Pairing of 29 active spin-½ atoms in shells of a circular trap: quasi-spin bounds

The model keeps six levels at ε = 0, 1, 2, 3, 4, 5 (in model units), with room for 1, 2, 3, 4, 5, 6 time-reversed pairs. Of the 29 spin-½ atoms, one in level 2 stays unpaired (seniority 1), and its fixed energy 1 is left out. With p_j pairs in level j, and S₊ = Σ S_j₊ creating a pair in any state,
H = 2 p₂ + 4 p₃ + 6 p₄ + 8 p₅ + 10 p₆ − G S₊S₋, G = 0.6.
Bound the lowest energy E in this sector.

Bounds are rounded outwards (lower ones down, upper ones up), and the terms that go into them to the safe side. Gaps come from the printed numbers, unless stated otherwise.

Blocking leaves Ω = 1, 1, 3, 4, 5, 6 places for 14 pairs. The levels are quasi-spins 1/2, 1/2, 3/2, 2, 5/2, 3, with S_j₊S_j₋ = p_j(Ω_j − p_j + 1). The Fermi sea p = (1, 1, 3, 4, 5, 0) gives E ≤ 78 − 0.6·(1·1 + 1·1 + 3·1 + 4·1 + 5·1) = 69.6. The total quasi-spin is ≤ 10, so its Casimir gives S₊S₋ ≤ 14·7 = 98 and E ≥ 78 − 0.6·98 = 19.2. The state φ that attains 98 fills each level to 7/10, and has energy (7/10)·138 − 58.8 ≤ 37.8.

Pair vibrations (RPA). Close the lowest five levels, with 14 pairs and energy 78. Let b = S_j₋/√Ω_j above and S_j₊/√Ω_j below. Then b†b is at most the number of excitations and [b, b†] ≤ 1, so Bogoliubov's sum of squares for true bosons, if stable, still bounds H from below. Give the bosons the coupling 0.075, and bound the other 0.525 of G by the Casimir. The modes solve
1/z + 1/(z − 2) + 3/(z − 4) + 4/(z − 6) + 5/(z − 8) + 6/(10 − z) = 1/0.075.
At z = 8.87 the left side is at most 0.113 + 0.146 + 0.617 + 1.394 + 5.748 + 5.310 < 1/0.075, so this chemical potential is stable, and the roots below that are ≤ 0.07, 2.07, 4.2, 6.31 and 8.87. Their shifts from the closed levels give the zero-point energy, so E ≥ 78 − (0.07 − 0) − (2.07 − 2) − (4.2 − 4) − (6.31 − 6) − (8.87 − 8) − 0.525·98 ≥ 25.0.

Schur complement. The state φ draws 14 of 20 places without replacement, so its energy variance is (14·6/19)·[1116/20 − (138/20)²] ≤ 36.21. Orthogonal to φ the quasi-spin is ≤ 9, so S₊S₋ ≤ 13·6 and H ≥ 78 − 0.6·78 = 31.2. The lower root of (37.8 − E)(31.2 − E) = 36.21 gives E ≥ 27.6.

Two-level pieces. Write H as a sum of five pieces, each with one step of the spectrum and a share of G, so that E is at least the sum of their minima. With q pairs above level k, a piece is tridiagonal in q, for two quasi-spins that Perron–Frobenius makes maximal.
k | piece | quasi-spins | q | lowest ≥
1 | 2 q − 0.006 S₊S₋ | 1/2, 19/2 | 13 to 14 | 25.44
2 | 2 q − 0.06 S₊S₋ | 1, 9 | 12 to 14 | 18.61
3 | 2 q − 0.144 S₊S₋ | 5/2, 15/2 | 9 to 14 | 5.93
4 | 2 q − 0.192 S₊S₋ | 9/2, 11/2 | 5 to 11 | −4.52
5 | 2 q − 0.198 S₊S₋ | 7, 3 | 0 to 6 | −12.02
Piece 1 has diagonal (25.448, 27.496) and off-diagonal −0.006·(√84). Shifted by −25.44, its pivots are 0.00800, 1.7 > 0.
Piece 2 has diagonal (18.84, 21.2, 23.8) and off-diagonal −0.06·(√156, √140). Shifted by −18.61, its pivots are 0.230, 0.148, 1.8 > 0.
Piece 3 has diagonal (8.208, 10.208, 12.784, 15.936, 19.664, 23.968) and off-diagonal −0.144·(√300, √440, √432, √312, √140). Shifted by −5.93, its pivots are 2.28, 1.55, 0.957, 0.645, 3.70, 17 > 0.
Summing all five, E ≥ 33.44.

Barta. No off-diagonal element of H is positive, so E is at least the least local energy Hψ/ψ of any ψ > 0. With the amplitude Π x_j^p_j on each placement of the 14 pairs, Hψ/ψ = Σ 2ε_j p_j − G[14 + (Σ p_j/x_j)(Σ (Ω_j − p_j) x_j)]. For x = 1, 0.8959, 0.7872, 0.6872, 0.5846, 0.4822, the five lowest of the 205 fillings p and the highest are
(1, 1, 3, 3, 0, 6): 92 − 0.6·(14 + 22.736·3.6102) ≥ 34.35
(1, 1, 3, 0, 3, 6): 98 − 0.6·(14 + 23.502·3.918) ≥ 34.35
(1, 0, 2, 0, 5, 6): 108 − 0.6·(14 + 24.537·4.4319) ≥ 34.35
(1, 1, 1, 0, 5, 6): 106 − 0.6·(14 + 24.383·4.3232) ≥ 34.35
(0, 0, 0, 3, 5, 6): 118 − 0.6·(14 + 25.362·4.9447) ≥ 34.35
(0, 0, 3, 4, 5, 2): 96 − 0.6·(14 + 22.3323·3.8247) ≥ 36.35
So E ≥ 34.35.

The projected BCS state (S₁₊ + 0.88 S₂₊ + 0.77 S₃₊ + 0.66 S₄₊ + 0.55 S₅₊ + 0.46 S₆₊)¹⁴|blocked⟩/14! has a squared norm of about 0.0373, the t¹⁴ coefficient of (1 + t) (1 + 0.7744 t) (1 + 0.5929 t)³ (1 + 0.4356 t)⁴ (1 + 0.3025 t)⁵ (1 + 0.2116 t)⁶. It has ⟨p⟩ ≈ 0.877, 0.845, 2.42, 3.00, 3.36, 3.50 and, from unrounded values, Σ 2ε_j⟨p_j⟩ ≤ 91.2434 and ⟨S₊S₋⟩ ≥ 93.6741, so E ≤ 91.2434 − 0.6·93.6741 ≤ 35.039. Barta's least and greatest local energies Hψ/ψ for a converged ψ > 0 (205 components, 20 ms) give 35.036 ≤ E ≤ 35.037, with ⟨p⟩ ≈ 0.876, 0.845, 2.41, 2.99, 3.37, 3.51. That upper bound is a gain of 34.563 on the sea, of which this projected state misses 0.0058%.

The column G = 0.6 gives the gap from each lower bound above to 35.037, as a share of that gain. The other two use their own gains, and retuned, unrounded bounds.
method | G = 0.15 | G = 0.6 | G = 2.4 | time
Casimir | 420% | 46% | 9.7% | <1 ms
bosons | 178% | 29% | 6.5% | 0.2 s
Schur | 380% | 22% | 0.24% | <1 ms
two-level pieces | 67% | 4.6% | 0.30% | 0.2 s
Barta | 53% | 2.0% | 0.11% | 60 ms